# Completing a square for each off-diagonal term: 3 electrons in 4 orbitals of BeN at 1.80 Å

BeN, with its nuclei 1.80 Å apart along z. We keep 3 electrons in 4 localized ROHF/cc-pVDZ orbitals of the doublet, and freeze the other 8. Filled in the mean field: 1 = σ(Be–N). Half filled: 2 = py(N). Empty: 3 = πx*(Be–N), 4 = σ*(Be–N). Only the repulsion integrals that round to at least 40 millihartree in size are kept, and the mean field of the others is included in h.

H = Σ h_pq E_pq + ½ Σ (pq|rs) (E_pq E_rs − δ_qr E_ps), where E_pq = a†_p↑ a_q↑ + a†_p↓ a_q↓. It is defined by these rounded integrals, in units of 10 millihartree, with h_pq = h_qp and (pq|rs) = (qp|rs) = (rs|pq). Any others are zero.
h11 = −126, h22 = −125, h33 = −82, h44 = −101, h14 = 22
(11|11) = 42, (11|22) = 41, (11|33) = 34, (11|44) = 42, (22|22) = 64, (22|33) = 30, (22|44) = 51, (33|33) = 35, (33|44) = 32, (44|44) = 51
(13|13) = 4, (14|14) = 12
(11|14) = −6, (22|14) = −16, (44|14) = −14

Proved bounds are rounded outwards, the gaps between them come from the printed numbers, and a number after “at most” is rounded up. Means, estimates and other approximate numbers below are rounded one at a time, so a list of them can miss its exact total in the last digit, and one that shows as zero may just be small. The bounds and gains that are used to compare choices come from unrounded coefficients, so a proof with rounded ones can differ from them. Choices that are combined are tuned again together, so their gains do not simply add.

The aim is to bound the lowest energy E with two up and one down electron from below, by using the Cauchy–Schwarz inequality to trade every term that moves electrons for terms that only count them.

## A trial state

H is small enough to diagonalize numerically, so we use the ground state and its energy to choose a short trial state, allowing up to nine configurations and 30 determinants in all. For an upper bound, mix these configurations, where |2↑00⟩ means a†_1↑ a†_1↓ a†_2↑ acting on the vacuum, and so on:
φ1 = |2↑00⟩
φ2 = |0↑02⟩
φ3 = |0↑20⟩
φ4 = |↑↑0↓⟩ − |↓↑0↑⟩
The determinant |2↑00⟩ has the energy −2·126 − 125 + 42 + 2·41 = −253. By the Slater–Condon rules, the lower triangle of ⟨φi|H + 253|φj⟩ is
φ1: 0
φ2: 12, 79
φ3: 4, 0, 59
φ4: 0, 16, 0, 94
Take ψ = 50 φ1 − 8 φ2 − 3 φ3 + φ4. Then ⟨ψ|H + 253|ψ⟩ = −5375 and ⟨ψ|ψ⟩ = 2575, so E ≤ −253 − 5375/2575 ≤ −255.08.

## The terms to pay for

Write a1 = a_1↑ and b1 = a_1↓, x1 = a1†a1 and y1 = b1†b1 for their occupations, x1′ = 1 − x1, and so on. Let D be the part of H that is diagonal in these occupations. Measured from −253, D has the values
|2↑00⟩ 0, |200↑⟩ 14, |↑↓↑0⟩ 21, |↑200⟩ 23, |↑↓0↑⟩ 23, |20↑0⟩ 25, |↓↑↑0⟩ 25, |↑↑↓0⟩ 25, |↓↑0↑⟩ 35, |↑↑0↓⟩ 35, |↑0↓↑⟩ 40, |02↑0⟩ 45, |↑0↑↓⟩ 48, |↑002⟩ 48, |↓0↑↑⟩ 52, |0↓↑↑⟩ 58, |0↑↓↑⟩ 58, |0↑↑↓⟩ 58, |0↑20⟩ 59, |↑020⟩ 62, |020↑⟩ 68, |0↑02⟩ 79, |00↑2⟩ 84, |002↑⟩ 87

The amplitude of a single hop can depend on the other occupations. Wherever the hop can act, we can rewrite it by using x + x′ = 1 and the fixed numbers of electrons: the x add up to 2 and the y add up to 1. We choose the form whose pieces will be cheapest, which usually means factors that are rarely 1 in ψ:
a4†a1: 22 − 6 y1 − 16 x2 − 16 y2 − 14 y4 becomes 16 x2′ − 10 y2 + 6 y3 − 8 y4
b4†b1: 22 − 6 x1 − 16 x2 − 16 y2 − 14 x4 becomes −8 x1′ + 2 x2′ + 14 x3

The rest of H is then Σ t (X + X†), with these terms.

| term | X | t | 2t ⟨X⟩ in ψ |
| --- | --- | --- | --- |
| 1 | a1†b3†b1a3 | 4 | 0.00 |
| 2 | a1†b4†b1a4 | 12 | 0.01 |
| 3 | a3†b3†b1a1 | 4 | −0.47 |
| 4 | a4†b4†b1a1 | 12 | −3.73 |
| 5 | x2′a4†a1 | 16 | 0.00 |
| 6 | y2a4†a1 | −10 | 0.00 |
| 7 | y3a4†a1 | 6 | 0.00 |
| 8 | y4a4†a1 | −8 | −0.05 |
| 9 | x1′b4†b1 | −8 | −0.05 |
| 10 | x2′b4†b1 | 2 | 0.00 |
| 11 | x3b4†b1 | 14 | 0.00 |

## Choosing how to factor each term

If X = ±A†B, and α and β are positive with αβ ≥ t², then
α A†A + β B†B + t (X + X†) = (αA ± tB)†(αA ± tB)/α + (β − t²/α) B†B ≥ 0.
So the term can be traded for −α A†A − β B†B, which is diagonal. In a state where these two have the means p and q, the best ratio is α/β = q/p, and the trade costs 2|t| √(pq). We want the factoring with the smallest pq, among those with at most two fermion operators in each factor. To estimate p and q, use ψ, adding 0.001 to the probability of every determinant, without normalizing again, so that none is free.

Term 2, a1†b4†b1a4:
(b4a1)†(b1a4): ⟨x1y4⟩ ≈ 0.0034 and ⟨x4y1⟩ ≈ 0.0034, which costs about 0.08
−(b1†a1)†(b4†a4): ⟨x1y1′⟩ ≈ 0.0094 and ⟨x4y4′⟩ ≈ 0.0094, which costs about 0.23
(a4†a1)†(b4†b1): ⟨x1x4′⟩ ≈ 0.9793 and ⟨y1y4′⟩ ≈ 0.9773, which costs about 23.48
(b1†b4)†(a1†a4): ⟨y1′y4⟩ ≈ 0.031 and ⟨x1′x4⟩ ≈ 0.033, which costs about 0.77
−(a4†b4)†(a1†b1): ⟨x4′y4⟩ ≈ 0.0034 and ⟨x1′y1⟩ ≈ 0.0034, which costs about 0.08
(a4†b1†)†(a1†b4†): ⟨x4′y1′⟩ ≈ 0.013 and ⟨x1′y4′⟩ ≈ 0.013, which costs about 0.31
Take (b4a1)†(b1a4).

Term 3, a3†b3†b1a1:
(b3a3)†(b1a1): ⟨x3y3⟩ ≈ 0.0065 and ⟨x1y1⟩ ≈ 0.9739, which costs about 0.64
−(b1†a3)†(b3†a1): ⟨x3y1′⟩ ≈ 0.0125 and ⟨x1y3′⟩ ≈ 0.9803, which costs about 0.89
(a1†a3)†(b3†b1): ⟨x1′x3⟩ ≈ 0.0115 and ⟨y1y3′⟩ ≈ 0.9773, which costs about 0.85
(b1†b3)†(a3†a1): ⟨y1′y3⟩ ≈ 0.0095 and ⟨x1x3′⟩ ≈ 0.9793, which costs about 0.77
−(a1†b3)†(a3†b1): ⟨x1′y3⟩ ≈ 0.0065 and ⟨x3′y1⟩ ≈ 0.9743, which costs about 0.64
(a1†b1†)†(a3†b3†): ⟨x1′y1′⟩ ≈ 0.0373 and ⟨x3′y3′⟩ ≈ 1.0055, which costs about 1.55
Take (b3a3)†(b1a1).

Term 4, a4†b4†b1a1:
(b4a4)†(b1a1): ⟨x4y4⟩ ≈ 0.02785 and ⟨x1y1⟩ ≈ 0.97387, which costs about 3.95
−(b1†a4)†(b4†a1): ⟨x4y1′⟩ ≈ 0.0339 and ⟨x1y4′⟩ ≈ 0.9799, which costs about 4.37
(a1†a4)†(b4†b1): ⟨x1′x4⟩ ≈ 0.03324 and ⟨y1y4′⟩ ≈ 0.97726, which costs about 4.33
(b1†b4)†(a4†a1): ⟨y1′y4⟩ ≈ 0.0312 and ⟨x1x4′⟩ ≈ 0.9793, which costs about 4.20
−(a1†b4)†(a4†b1): ⟨x1′y4⟩ ≈ 0.02785 and ⟨x4′y1⟩ ≈ 0.97387, which costs about 3.95
(a1†b1†)†(a4†b4†): ⟨x1′y1′⟩ ≈ 0.0373 and ⟨x4′y4′⟩ ≈ 0.9834, which costs about 4.60
Take (b4a4)†(b1a1).

Term 5, x2′a4†a1:
(a2†a4)†(a2†a1): ⟨x2′x4⟩ ≈ 0.008 and ⟨x1x2′⟩ ≈ 0.008, which costs about 0.26
(a1†a2†)†(a2†a4†): ⟨x1′x2′⟩ ≈ 0.004 and ⟨x2′x4′⟩ ≈ 0.004, which costs about 0.13
(x2′)†(a4†a1): ⟨x2′⟩ ≈ 0.012 and ⟨x1x4′⟩ ≈ 0.979, which costs about 3.47
(a1†a4)†(x2′): ⟨x1′x4⟩ ≈ 0.033 and ⟨x2′⟩ ≈ 0.012, which costs about 0.64
Take (a1†a2†)†(a2†a4†).

Term 8, y4a4†a1:
(b4a4)†(b4a1): ⟨x4y4⟩ ≈ 0.0279 and ⟨x1y4⟩ ≈ 0.0034, which costs about 0.16
−(a1†b4)†(a4†b4): ⟨x1′y4⟩ ≈ 0.0279 and ⟨x4′y4⟩ ≈ 0.0034, which costs about 0.16
(y4)†(a4†a1): ⟨y4⟩ ≈ 0.0312 and ⟨x1x4′⟩ ≈ 0.9793, which costs about 2.80
(a1†a4)†(y4): ⟨x1′x4⟩ ≈ 0.03324 and ⟨y4⟩ ≈ 0.03124, which costs about 0.52
Take (b4a4)†(b4a1).

## Balancing the squares

Factor the other terms by the same rule. The bound will be the lowest value of what is left of D, so no determinant may be lowered too far. Each proof is tuned with a small margin for rounding and a slight preference for small α and β, which can lower its bound a little. With the ratios that suit ψ, |↑002⟩ would be left at about −62.7. Shifting the ratios numerically, to make the lowest value as high as possible, gives these.

| term | t | X | α A†A | β B†B | slack in ψ |
| --- | --- | --- | --- | --- | --- |
| 1 | 4 | (b3a1)†(b1a3) | 4.45 x1y3 | 3.6 x3y1 | 0.00 |
| 2 | 12 | (b4a1)†(b1a4) | 12 x1y4 | 12 x4y1 | 0.02 |
| 3 | 4 | (b3a3)†(b1a1) | 51 x3y3 | 0.32 x1y1 | 0.02 |
| 4 | 12 | (b4a4)†(b1a1) | 24.1 x4y4 | 5.98 x1y1 | 2.68 |
| 5 | 16 | (a1†a2†)†(a2†a4†) | 24.7 x1′x2′ | 10.37 x2′x4′ | 0.00 |
| 6 | −10 | (b2a4)†(b2a1) | 10 x4y2 | 10 x1y2 | 0.00 |
| 7 | 6 | (b3a4)†(b3a1) | 17 x4y3 | 2.12 x1y3 | 0.00 |
| 8 | −8 | (b4a4)†(b4a1) | 8 x4y4 | 8 x1y4 | 0.15 |
| 9 | −8 | (a1†b4)†(a1†b1) | 9.4 x1′y4 | 6.81 x1′y1 | 0.19 |
| 10 | 2 | (a2†b4)†(a2†b1) | 2.01 x2′y4 | 2 x2′y1 | 0.00 |
| 11 | 14 | (b4a3)†(b1a3) | 21.7 x3y4 | 9.04 x3y1 | 0.00 |

What is left of D is
|2↑00⟩ −6.3, |200↑⟩ −6.3, |↑↓↑0⟩ 0.63, |↑200⟩ 13, |↑↓0↑⟩ 3, |20↑0⟩ −6.31, |↓↑↑0⟩ 5.55, |↑↑↓0⟩ 18.43, |↓↑0↑⟩ 16.19, |↑↑0↓⟩ 15, |↑0↓↑⟩ 16.43, |02↑0⟩ 45, |↑0↑↓⟩ −6.08, |↑002⟩ −6.11, |↓0↑↑⟩ −6.15, |0↓↑↑⟩ 23.3, |0↑↓↑⟩ 41, |0↑↑↓⟩ 26.9, |0↑20⟩ 8, |↑020⟩ −5.94, |020↑⟩ 58, |0↑02⟩ 37.5, |00↑2⟩ −5.91, |002↑⟩ −5.7
Its lowest value gives E ≥ −253 − 6.31 = −259.31. That is at most 4.23 below the upper bound. The slacks in the table account for 3.06, and determinants that are left above the lowest for 1.17.

## Looking for better squares

No ratios can do much better with these squares, because they can't rule out a mixture of determinants with about these probabilities, in which the terms lower the energy by as much as the squares allow:
|2↑00⟩ 0.601, |200↑⟩ 0.193, |20↑0⟩ 0.0033, |↑0↑↓⟩ 0.00079, |↑002⟩ 0.194, |↓0↑↑⟩ 0.0017, |↑020⟩ 0.0043, |00↑2⟩ 0.0012, |002↑⟩ 0.00053
These are rounded, and any under 0.000001 are left out, so they may not add up to exactly 1.

A new square can help only if it rules that mixture out.
- Another factoring can help only if its pq is smaller for the mixture.
- Putting 1 = a†a + aa† between A† and B, for any spin orbital, gives factors with one more fermion operator, which lower fewer determinants.
- A square of two products lets its term lower the energy, whatever its sign in ψ. If the term doesn't really lower the energy, add a third product that cancels the other two on ψ. Its cross terms change other terms' coefficients.

For each term, we scan all the other factorings, and all the ways to insert 1 just once in its present factoring, to find which cost least for the mixture. We also scan the terms' factors for a third product that cancels well. The candidates are the most promising few of each kind, judged by their costs and by the terms' signs in ψ.

With the best unrounded ratios, the squares so far give about −259.25. Here are the candidates that the scan picks, with costs from the unrounded probabilities, and each with the rise from that when all the ratios are balanced again (computed, not proved).
1. Factor some of term 2 as −(a4†b4)†(a1†b1). Its cost for the mixture goes from 4.67 to 0.03. Rise: 1.34.
2. Insert x4 + x4′ in term 2, for −(a4†b4a1)†(x4b1). Its cost for the mixture goes from 4.67 to 0.30. Rise: 1.36.
3. Factor some of term 4 as −(a1†b4)†(a4†b1). Its cost for the mixture goes from 9.47 to 0.66. Rise: 1.36.
4. Insert x1 + x1′ in term 4, for −(a1†b4a4)†(x1b1). Its cost for the mixture goes from 9.47 to 0.76. Rise: 1.36.
5. Insert x4 + x4′ in term 8, for −(x4b4)†(a4†b4a1). Its cost for the mixture goes from 3.12 to 0.20. Rise: 1.34.
We add them in turn, largest rise first, and keep up to four that each gain more than 0.03 plus 6% of the gap to the upper bound, both alone and on top of those already kept. If together they close less than 15% of that gap, we keep none.
Take candidate 3, for a bound of about −257.89.

What can't be ruled out now is a mixture of determinants with about these probabilities, in which the terms lower the energy by as much as the squares allow:
|2↑00⟩ 0.514, |20↑0⟩ 0.225, |↑0↓↑⟩ 0.00078, |↑0↑↓⟩ 0.079, |↓0↑↑⟩ 0.072, |↑020⟩ 0.011, |00↑2⟩ 0.100
These are rounded, and any under 0.000001 are left out, so they may not add up to exactly 1.

With the best unrounded ratios, the squares so far give about −257.89. Here are the candidates that the scan picks, with costs from the unrounded probabilities, and each with the rise from that when all the ratios are balanced again (computed, not proved).
1. Factor some of term 1 as −(a3†b3)†(a1†b1). Its cost for the mixture goes from 0.47 to 0.06. Rise: 0.32.
2. Factor some of term 3 as −(a1†b3)†(a3†b1). Its cost for the mixture goes from 0.71 to 0.00. Rise: 0.27.
3. Insert x1 + x1′ in term 3, for −(a1†b3a3)†(x1b1). Its cost for the mixture goes from 0.71 to 0.00. Rise: 0.22.
4. Insert x2 + x2′ in term 4, for −(b4a4a2)†(b1a2a1) + (a2†b4a4)†(a2†b1a1). Its cost for the mixture goes from 6.51 to 3.59. Rise: 0.81.
5. Insert y4 + y4′ in term 5, for (a1†a2†b4)†(a2†a4†b4) + (a1†a2†b4†)†(a2†a4†b4†). Its cost for the mixture goes from 7.43 to 6.99. Rise: 0.16.
Take candidates 1 and 4, for a bound of about −256.64.

We allow only two rounds, so we stop here.

## The improved proof

| term | t | X | α A†A | β B†B | slack in ψ |
| --- | --- | --- | --- | --- | --- |
| 1 | 4 | −(a3†b3)†(a1†b1) | 26 x3′y3 | 0.62 x1′y1 | 0.00 |
| 2 | 12 | (b4a1)†(b1a4) | 11.81 x1y4 | 12.2 x4y1 | 0.02 |
| 3 | 4 | (b3a3)†(b1a1) | 52 x3y3 | 0.31 x1y1 | 0.02 |
| 4 | 4.9 | −(a1†b4)†(a4†b1) | 9.47 x1′y4 | 2.54 x4′y1 | 1.18 |
| 4 | 7.1 | −(b4a4a2)†(b1a2a1) | 54.9 x2x4y4 | 0.92 x1x2y1 | 0.05 |
| 4 | 7.1 | (a2†b4a4)†(a2†b1a1) | 13.5 x2′x4y4 | 3.74 x1x2′y1 | 0.00 |
| 5 | 16 | (a1†a2†)†(a2†a4†) | 23.9 x1′x2′ | 10.72 x2′x4′ | 0.00 |
| 6 | −10 | (b2a4)†(b2a1) | 10 x4y2 | 10 x1y2 | 0.00 |
| 7 | 6 | (b3a4)†(b3a1) | 14.2 x4y3 | 2.54 x1y3 | 0.00 |
| 8 | −8 | (b4a4)†(b4a1) | 9.43 x4y4 | 6.79 x1y4 | 0.19 |
| 9 | −8 | (a1†b4)†(a1†b1) | 8.7 x1′y4 | 7.36 x1′y1 | 0.17 |
| 10 | 2 | (a2†b4)†(a2†b1) | 2.83 x2′y4 | 1.42 x2′y1 | 0.00 |
| 11 | 14 | (b4a3)†(b1a3) | 19.5 x3y4 | 10.06 x3y1 | 0.00 |

What is left of D is
|2↑00⟩ −3.77, |200↑⟩ −3.67, |↑↓↑0⟩ 0.28, |↑200⟩ 13, |↑↓0↑⟩ 3, |20↑0⟩ −3.79, |↓↑↑0⟩ 4.42, |↑↑↓0⟩ −3.54, |↓↑0↑⟩ 14.82, |↑↑0↓⟩ 16.4, |↑0↓↑⟩ −2.74, |02↑0⟩ 45, |↑0↑↓⟩ −3.65, |↑002⟩ 3.64, |↓0↑↑⟩ −3.56, |0↓↑↑⟩ 24.1, |0↑↓↑⟩ 17.8, |0↑↑↓⟩ 20.33, |0↑20⟩ 7, |↑020⟩ −3.26, |020↑⟩ 58, |0↑02⟩ −3.5, |00↑2⟩ −3.33, |002↑⟩ −3.1
Its lowest value gives E ≥ −253 − 3.79 = −256.79. That is at most 1.71 below the upper bound. The slacks in the table account for 1.63, and determinants that are left above the lowest for 0.08.

## Result

So −256.79 ≤ E ≤ −255.08 is proved for this Hamiltonian. The window is 1.71 wide (about 17 millihartree), against the 2.08 by which the upper bound lies below the lowest determinant. Diagonalizing in floating point gives E ≈ −255.10, which isn't part of the proof.

# The same method for 3 electrons in 4 orbitals of BeO⁻ at 2.45 Å

BeO⁻, with its nuclei 2.45 Å apart along z. We keep 3 electrons in 4 localized ROHF/cc-pVTZ orbitals of the doublet, and freeze the other 10. Filled in the mean field: 1 = s(Be). Half filled: 2 = pz(O). Empty: 3 = px(Be), 4 = py(Be).

H = Σ h_pq E_pq + ½ Σ (pq|rs) (E_pq E_rs − δ_qr E_ps), where E_pq = a†_p↑ a_q↑ + a†_p↓ a_q↓. It is defined by these rounded integrals, in units of 10 millihartree, with h_pq = h_qp and (pq|rs) = (qp|rs) = (rs|pq). Any others are zero.
h11 = −64, h22 = −64, h33 = −52, h44 = −52, h12 = 4
(11|11) = 33, (11|22) = 20, (11|33) = 33, (11|44) = 33, (22|22) = 71, (22|33) = 22, (22|44) = 22, (33|33) = 36, (33|44) = 32, (44|44) = 36
(12|12) = 1, (13|13) = 7, (14|14) = 7, (34|34) = 2
(11|12) = 1, (22|12) = −5, (33|12) = 1, (44|12) = 1

The aim is to bound the lowest energy E with two up and one down electron from below, by using the Cauchy–Schwarz inequality to trade every term that moves electrons for terms that only count them.

## A trial state

H is small enough to diagonalize numerically, so we use the ground state and its energy to choose a short trial state, allowing up to nine configurations and 30 determinants in all. For an upper bound, mix these configurations, where |2↑00⟩ means a†_1↑ a†_1↓ a†_2↑ acting on the vacuum, and so on:
φ1 = |2↑00⟩
φ2 = |0↑20⟩ + |0↑02⟩
φ3 = |↑020⟩ + |↑002⟩
The determinant |2↑00⟩ has the energy −2·64 − 64 + 33 + 2·20 − 1 = −120. By the Slater–Condon rules, the lower triangle of ⟨φi|H + 120|φj⟩ is
φ1: 0
φ2: 14, 68
φ3: 0, 12, 98
Take ψ = 50 φ1 − 10 φ2 + φ3. Then ⟨ψ|H + 120|ψ⟩ = −7342 and ⟨ψ|ψ⟩ = 2702, so E ≤ −120 − 7342/2702 ≤ −122.71.

## The terms to pay for

Measured from −120, D has the values
|2↑00⟩ 0, |↑↓↑0⟩ 8, |↑↓0↑⟩ 8, |↑↑↓0⟩ 14, |↑↑0↓⟩ 14, |↓↑↑0⟩ 15, |↓↑0↑⟩ 15, |0↓↑↑⟩ 26, |0↑↓↑⟩ 28, |0↑↑↓⟩ 28, |20↑0⟩ 32, |0↑20⟩ 32, |200↑⟩ 32, |0↑02⟩ 32, |↑200⟩ 38, |↑0↓↑⟩ 43, |↑0↑↓⟩ 43, |↑020⟩ 47, |↑002⟩ 47, |↓0↑↑⟩ 48, |02↑0⟩ 55, |020↑⟩ 55, |002↑⟩ 62, |00↑2⟩ 62

The amplitude of a single hop can depend on the other occupations. Wherever the hop can act, we can rewrite it by using x + x′ = 1 and the fixed numbers of electrons: the x add up to 2 and the y add up to 1. We choose the form whose pieces will be cheapest, which usually means factors that are rarely 1 in ψ:
a2†a1: 4 + y1 − 5 y2 + x3 + y3 + x4 + y4 becomes 6 y1 + 6 y3 + 6 y4
b2†b1: 4 + x1 − 5 x2 + x3 + y3 + x4 + y4 becomes 6 x2′

The rest of H is then Σ t (X + X†), with these terms.

| term | X | t | 2t ⟨X⟩ in ψ |
| --- | --- | --- | --- |
| 1 | a1†b2†b1a2 | 1 | 0.00 |
| 2 | a1†b3†b1a3 | 7 | 0.00 |
| 3 | a1†b4†b1a4 | 7 | 0.00 |
| 4 | a2†b2†b1a1 | 1 | 0.00 |
| 5 | a3†b3†b1a1 | 7 | −2.59 |
| 6 | a3†b4†b3a4 | 2 | 0.00 |
| 7 | a4†b4†b1a1 | 7 | −2.59 |
| 8 | a4†b4†b3a3 | 2 | 0.15 |
| 9 | y1a2†a1 | 6 | 0.00 |
| 10 | y3a2†a1 | 6 | −0.04 |
| 11 | y4a2†a1 | 6 | −0.04 |
| 12 | x2′b2†b1 | 6 | 0.00 |

## Choosing how to factor each term

Term 5, a3†b3†b1a1:
(b3a3)†(b1a1): ⟨x3y3⟩ ≈ 0.0404 and ⟨x1y1⟩ ≈ 0.9282, which costs about 2.71
−(b1†a3)†(b3†a1): ⟨x3y1′⟩ ≈ 0.04638 and ⟨x1y3′⟩ ≈ 0.93461, which costs about 2.91
(a1†a3)†(b3†b1): ⟨x1′x3⟩ ≈ 0.045 and ⟨y1y3′⟩ ≈ 0.931, which costs about 2.87
(b1†b3)†(a3†a1): ⟨y1′y3⟩ ≈ 0.0434 and ⟨x1x3′⟩ ≈ 0.9336, which costs about 2.82
−(a1†b3)†(a3†b1): ⟨x1′y3⟩ ≈ 0.040 and ⟨x3′y1⟩ ≈ 0.928, which costs about 2.70
(a1†b1†)†(a3†b3†): ⟨x1′y1′⟩ ≈ 0.083 and ⟨x3′y3′⟩ ≈ 0.972, which costs about 3.98
Take −(a1†b3)†(a3†b1).

Term 7, a4†b4†b1a1:
(b4a4)†(b1a1): ⟨x4y4⟩ ≈ 0.0404 and ⟨x1y1⟩ ≈ 0.9282, which costs about 2.71
−(b1†a4)†(b4†a1): ⟨x4y1′⟩ ≈ 0.04638 and ⟨x1y4′⟩ ≈ 0.93461, which costs about 2.91
(a1†a4)†(b4†b1): ⟨x1′x4⟩ ≈ 0.045 and ⟨y1y4′⟩ ≈ 0.931, which costs about 2.87
(b1†b4)†(a4†a1): ⟨y1′y4⟩ ≈ 0.0434 and ⟨x1x4′⟩ ≈ 0.9336, which costs about 2.82
−(a1†b4)†(a4†b1): ⟨x1′y4⟩ ≈ 0.040 and ⟨x4′y1⟩ ≈ 0.928, which costs about 2.70
(a1†b1†)†(a4†b4†): ⟨x1′y1′⟩ ≈ 0.083 and ⟨x4′y4′⟩ ≈ 0.972, which costs about 3.98
Take −(a1†b4)†(a4†b1).

Term 8, a4†b4†b3a3:
(b4a4)†(b3a3): ⟨x4y4⟩ ≈ 0.040 and ⟨x3y3⟩ ≈ 0.040, which costs about 0.16
−(b3†a4)†(b4†a3): ⟨x4y3′⟩ ≈ 0.0464 and ⟨x3y4′⟩ ≈ 0.0464, which costs about 0.19
(a3†a4)†(b4†b3): ⟨x3′x4⟩ ≈ 0.045 and ⟨y3y4′⟩ ≈ 0.043, which costs about 0.18
(b3†b4)†(a4†a3): ⟨y3′y4⟩ ≈ 0.043 and ⟨x3x4′⟩ ≈ 0.045, which costs about 0.18
−(a3†b4)†(a4†b3): ⟨x3′y4⟩ ≈ 0.040 and ⟨x4′y3⟩ ≈ 0.040, which costs about 0.16
(a3†b3†)†(a4†b4†): ⟨x3′y3′⟩ ≈ 0.972 and ⟨x4′y4′⟩ ≈ 0.972, which costs about 3.89
Take (b4a4)†(b3a3).

Term 9, y1a2†a1:
(b1a2)†(b1a1): ⟨x2y1⟩ ≈ 0.928 and ⟨x1y1⟩ ≈ 0.928, which costs about 11.14
−(a1†b1)†(a2†b1): ⟨x1′y1⟩ ≈ 0.003 and ⟨x2′y1⟩ ≈ 0.003, which costs about 0.04
(y1)†(a2†a1): ⟨y1⟩ ≈ 0.9312 and ⟨x1x2′⟩ ≈ 0.0087, which costs about 1.08
(a1†a2)†(y1): ⟨x1′x2⟩ ≈ 0.082 and ⟨y1⟩ ≈ 0.931, which costs about 3.32
Take −(a1†b1)†(a2†b1).

Term 10, y3a2†a1:
(b3a2)†(b3a1): ⟨x2y3⟩ ≈ 0.0400 and ⟨x1y3⟩ ≈ 0.0034, which costs about 0.14
−(a1†b3)†(a2†b3): ⟨x1′y3⟩ ≈ 0.0400 and ⟨x2′y3⟩ ≈ 0.0034, which costs about 0.14
(y3)†(a2†a1): ⟨y3⟩ ≈ 0.0434 and ⟨x1x2′⟩ ≈ 0.0087, which costs about 0.23
(a1†a2)†(y3): ⟨x1′x2⟩ ≈ 0.0820 and ⟨y3⟩ ≈ 0.0434, which costs about 0.72
Take (b3a2)†(b3a1).

## Balancing the squares

Factor the other terms by the same rule. With the ratios that suit ψ, |0↑↓↑⟩ would be left at about −16.5. Shifting the ratios numerically, to make the lowest value as high as possible, gives these.

| term | t | X | α A†A | β B†B | slack in ψ |
| --- | --- | --- | --- | --- | --- |
| 1 | 1 | −(a2†b2)†(a1†b1) | 5.7 x2′y2 | 0.18 x1′y1 | 0.00 |
| 2 | 7 | −(a3†b3)†(a1†b1) | 6.15 x3′y3 | 7.97 x1′y1 | 0.00 |
| 3 | 7 | −(a4†b4)†(a1†b1) | 6.15 x4′y4 | 7.97 x1′y1 | 0.00 |
| 4 | 1 | −(a1†b2)†(a2†b1) | 7.1 x1′y2 | 0.15 x2′y1 | 0.00 |
| 5 | 7 | −(a1†b3)†(a3†b1) | 20.2 x1′y3 | 2.43 x3′y1 | 0.41 |
| 6 | 2 | (b4a3)†(b3a4) | 2 x3y4 | 2 x4y3 | 0.00 |
| 7 | 7 | −(a1†b4)†(a4†b1) | 20.2 x1′y4 | 2.43 x4′y1 | 0.41 |
| 8 | 2 | (b4a4)†(b3a3) | 2 x4y4 | 2 x3y3 | 0.30 |
| 9 | 6 | −(a1†b1)†(a2†b1) | 1.25 x1′y1 | 29 x2′y1 | 0.00 |
| 10 | 6 | (b3a2)†(b3a1) | 4.33 x2y3 | 8.32 x1y3 | 0.12 |
| 11 | 6 | (b4a2)†(b4a1) | 4.33 x2y4 | 8.32 x1y4 | 0.12 |
| 12 | 6 | (a2†b2)†(a2†b1) | 7.08 x2′y2 | 5.09 x2′y1 | 0.00 |

What is left of D is
|2↑00⟩ −4.86, |↑↓↑0⟩ −4.78, |↑↓0↑⟩ −4.78, |↑↑↓0⟩ −4.8, |↑↑0↓⟩ −4.8, |↓↑↑0⟩ −4.8, |↓↑0↑⟩ −4.8, |0↓↑↑⟩ 6.12, |0↑↓↑⟩ −4.68, |0↑↑↓⟩ −4.68, |20↑0⟩ −4.67, |0↑20⟩ 5.47, |200↑⟩ −4.67, |0↑02⟩ 5.47, |↑200⟩ 38, |↑0↓↑⟩ 26.53, |↑0↑↓⟩ 26.53, |↑020⟩ 36.68, |↑002⟩ 36.68, |↓0↑↑⟩ −3.61, |02↑0⟩ 47.9, |020↑⟩ 47.9, |002↑⟩ 37.8, |00↑2⟩ 37.8
Its lowest value gives E ≥ −120 − 4.86 = −124.86. That is at most 2.15 below the upper bound. The slacks in the table account for 1.36, and determinants that are left above the lowest for 0.80. Rounding accounts for the remaining −0.01.

## Looking for better squares

No ratios can do much better with these squares, because they can't rule out a mixture of determinants with about these probabilities, in which the terms lower the energy by as much as the squares allow:
|2↑00⟩ 0.570, |↑↓↑0⟩ 0.0018, |↑↓0↑⟩ 0.0018, |↑↑↓0⟩ 0.078, |↑↑0↓⟩ 0.078, |↓↑↑0⟩ 0.058, |↓↑0↑⟩ 0.058, |0↓↑↑⟩ 0.000015, |0↑↓↑⟩ 0.074, |0↑↑↓⟩ 0.074, |20↑0⟩ 0.0025, |200↑⟩ 0.0025
These are rounded, and any under 0.000001 are left out, so they may not add up to exactly 1.

With the best unrounded ratios, the squares so far give about −124.81. Here are the candidates that the scan picks, with costs from the unrounded probabilities, and each with the rise from that when all the ratios are balanced again (computed, not proved).
1. Factor some of term 5 as (b3a3)†(b1a1). Its cost for the mixture goes from 3.03 to 0.00. Rise: 0.45.
2. Insert x3 + x3′ in term 5, for −(a1†b3a3)†(x3′b1). Its cost for the mixture goes from 3.03 to 0.00. Rise: 0.47.
3. Factor some of term 7 as (b4a4)†(b1a1). Its cost for the mixture goes from 3.03 to 0.00. Rise: 0.45.
4. Insert x4 + x4′ in term 7, for −(a1†b4a4)†(x4′b1). Its cost for the mixture goes from 3.03 to 0.00. Rise: 0.47.
5. Square b4a4 + b3a3 + 0.4 b1a1 for term 8. That term's full cost for the mixture is 0.00, and it contributes 0.15 in ψ. Rise: 0.99.
6. Insert x2 + x2′ in term 10, for −(x2b3)†(a2†b3a1). Its cost for the mixture goes from 1.31 to 0.00. Rise: 0.30.
Take candidates 5 and 6, for a bound of about −122.87. The other large rises overlap with these.

What can't be ruled out now is a mixture of determinants with about these probabilities, in which the terms lower the energy by as much as the squares allow:
|2↑00⟩ 0.870, |↑↓↑0⟩ 0.00026, |↑↓0↑⟩ 0.00026, |↑↑↓0⟩ 0.00093, |↑↑0↓⟩ 0.036, |↓↑↑0⟩ 0.011, |0↓↑↑⟩ 0.0000017, |0↑↓↑⟩ 0.00081, |0↑↑↓⟩ 0.000046, |20↑0⟩ 0.00056, |0↑20⟩ 0.035, |0↑02⟩ 0.044, |↑0↓↑⟩ 0.00047, |↑020⟩ 0.0010
These are rounded, and any under 0.000001 are left out, so they may not add up to exactly 1.

With the best unrounded ratios, the squares so far give about −122.87. Here are the candidates that the scan picks, with costs from the unrounded probabilities, and each with the rise from that when all the ratios are balanced again (computed, not proved).
1. Factor some of term 3 as (b4a1)†(b1a4). Its cost for the mixture goes from 0.28 to 0.00. Rise: 0.00.
2. Insert x4 + x4′ in term 3, for −(x4′b4)†(a1†b1a4). Its cost for the mixture goes from 0.28 to 0.00. Rise: 0.00.
3. Insert x3 + x3′ in term 5, for −(a1†b3a3)†(x3′b1). Its cost for the mixture goes from 2.47 to 2.44. Rise: 0.00.
4. Factor some of term 11 as −(a1†b4)†(a2†b4). Its cost for the mixture goes from 0.64 to 0.00. Rise: 0.13.
5. Insert x2 + x2′ in term 11, for −(x2b4)†(a2†b4a1). Its cost for the mixture goes from 0.64 to 0.00. Rise: 0.13.
Take candidate 4, for a bound of about −122.74.

We allow only two rounds, so we stop here.

## The improved proof

With |A|² = A†A, subtract
7.4|b4a4 + b3a3 + 0.4 b1a1|², which takes 7.4 x4y4 + 7.4 x3y3 + 1.184 x1y1 from D
That leaves t = 4.04 for term 5, t = 4.04 for term 7 and t = −5.4 for term 8.

| term | t | X | α A†A | β B†B | slack in ψ |
| --- | --- | --- | --- | --- | --- |
| 1 | 1 | −(a2†b2)†(a1†b1) | 2.7 x2′y2 | 0.38 x1′y1 | 0.00 |
| 2 | 7 | −(a3†b3)†(a1†b1) | 6.82 x3′y3 | 7.19 x1′y1 | 0.00 |
| 3 | 7 | −(a4†b4)†(a1†b1) | 6.82 x4′y4 | 7.19 x1′y1 | 0.00 |
| 4 | 1 | −(a1†b2)†(a2†b1) | x1′y2 | x2′y1 | 0.00 |
| 5 | 4.04 | −(a1†b3)†(a3†b1) | 20 x1′y3 | 0.82 x3′y1 | 0.00 |
| 6 | 2 | (b4a3)†(b3a4) | 2 x3y4 | 2 x4y3 | 0.00 |
| 7 | 4.04 | −(a1†b4)†(a4†b1) | 20 x1′y4 | 0.82 x4′y1 | 0.00 |
| 8 | −5.4 | (b4a4)†(b3a3) | 5.4 x4y4 | 5.4 x3y3 | 0.00 |
| 9 | 6 | −(a1†b1)†(a2†b1) | 2.19 x1′y1 | 16.5 x2′y1 | 0.00 |
| 10 | 6 | −(x2b3)†(a2†b3a1) | 0.98 x2y3 | 36.8 x1x2′y3 | 0.01 |
| 11 | 1.5 | (b4a2)†(b4a1) | 0.25 x2y4 | 9.2 x1y4 | 0.00 |
| 11 | 4.5 | −(a1†b4)†(a2†b4) | 0.75 x1′y4 | 27 x2′y4 | 0.00 |
| 12 | 6 | (a2†b2)†(a2†b1) | 6 x2′y2 | 6 x2′y1 | 0.00 |

What is left of D is
|2↑00⟩ −2.824, |↑↓↑0⟩ −0.7, |↑↓0↑⟩ −0.7, |↑↑↓0⟩ 6.2, |↑↑0↓⟩ −2.27, |↓↑↑0⟩ −2.77, |↓↑0↑⟩ −2.77, |0↓↑↑⟩ 16.3, |0↑↓↑⟩ −1.8, |0↑↑↓⟩ −1.82, |20↑0⟩ 6.496, |0↑20⟩ −1.78, |200↑⟩ 6.496, |0↑02⟩ −1.8, |↑200⟩ 38, |↑0↓↑⟩ −2.62, |↑0↑↓⟩ −2.02, |↑020⟩ −2.6, |↑002⟩ −2, |↓0↑↑⟩ 7.55, |02↑0⟩ 54, |020↑⟩ 54, |002↑⟩ 27.2, |00↑2⟩ −0.55
Its lowest value gives E ≥ −120 − 2.824 = −122.824. That is at most 0.12 below the upper bound. The slacks in the table account for 0.01, the squares of three products for 0.01, and determinants that are left above the lowest for 0.08. Rounding accounts for the remaining 0.02.

## Result

So, rounding outwards, −122.83 ≤ E ≤ −122.71 is proved for this Hamiltonian. The window is 0.12 wide (about 1.2 millihartree), against the 2.71 by which the upper bound lies below the lowest determinant. Diagonalizing in floating point gives E ≈ −122.72, which isn't part of the proof.